Proving the ground-state spin of a triangle of two-orbital ions with seven electrons as the hopping varies

The cluster has six orbitals and seven electrons, with model parameters in eV:
- ions A, B and C: orbitals a and b at ε = 0, with a raised by 0.3; U = 4, J = 0.8
Each atom has Σ εᵢnᵢ + U Σ nᵢ↑nᵢ↓, plus Kanamori's (U − 5J/2)nᵢnⱼ − 2J Sᵢ·Sⱼ + J(c†ᵢ↑c†ᵢ↓cⱼ↓cⱼ↑ + h.c.) for each pair of its orbitals. The hopping −t Σσ (c†ᵢσ cⱼσ + h.c.) has t = 0.8 for A(a)–B(a), B(a)–C(a) and A(a)–C(a); t = 0.2 for A(b)–B(b), B(b)–C(b) and A(b)–C(b).

Let H(λ) be this Hamiltonian with every hopping multiplied by λ. E(S) is the finite model's lowest energy with seven electrons and total spin S. Which spin is lowest at each point of 1 ≤ λ ≤ 2?

Lower bounds are rounded down (after a tiny safety margin that can shift even round values), intervals where the spin is proved are rounded inwards, and those that contain a crossing outwards. Percentages come from the printed intervals.

Values on a grid prove nothing in between, but each E is a minimum of functions linear in λ, and so is concave. It therefore lies above the chord through any two lower bounds, between their points, and below the straight line ⟨H(λ)⟩ of any one trial state, whose slope is that state's hopping energy per unit λ. The lower bounds below come from verified Cholesky factorizations (the numbers of multiplets are 84 for S = 3/2 and six for S = 5/2; 0.2 s in all), and the lines from the lowest state at each point, rounded upwards.

λ | E(3/2) ≥ | line above E(3/2) | E(5/2) ≥ | line above E(5/2) | other spins ≥
1 | 10.9240 | 12.8717 − 1.9476λ | 10.7999 | 12.4001 − 1.5999λ | 11.0273
1.267 | 10.3744 | 13.1039 − 2.1542λ | 10.3727 | 12.4001 − 1.5999λ | 10.5276
1.3 | 10.3030 | 13.1295 − 2.1742λ | 10.3199 | 12.4001 − 1.5999λ | 10.4621
2 | 8.6736 | 13.5575 − 2.4419λ | 9.1999 | 12.4001 − 1.5999λ | 8.9345

The lines above E(3/2) from λ = 1.3 and 2 meet at λ ≈ 1.5988, at a height of 9.6534. The nearest rival chord, under the other spins, is at 9.8100 there and clears both ends too, so S = 3/2 on that whole interval. Between λ = 1.3 and 1.267, the chord under E(5/2) minus the line 13.1295 − 2.1742λ above E(3/2) goes from 0.01686 to −0.0020886, which gives S = 3/2 from 1.3 down to 1.271. The points were chosen one at a time, each near the middle of a long stretch that was still open. Using every interval's chords and the lines from its two ends, they decide this much:

point added | proved | share of the range left open
1 and 2 | S = 5/2 on (1, 1.19); S = 3/2 on (1.36, 2) | 17%
1.3 | S = 5/2 on (1, 1.263); S = 3/2 on (1.271, 2) | 0.80%
1.267 | S = 5/2 on (1, 1.2694); S = 3/2 on (1.2703, 2) | 0.090%

The sextet and the quartet cross somewhere in 1.2694 ≤ λ ≤ 1.2703. At λ = 1.267 their lines' slopes are −1.5999 and −2.1542, so raising λ favours the quartet.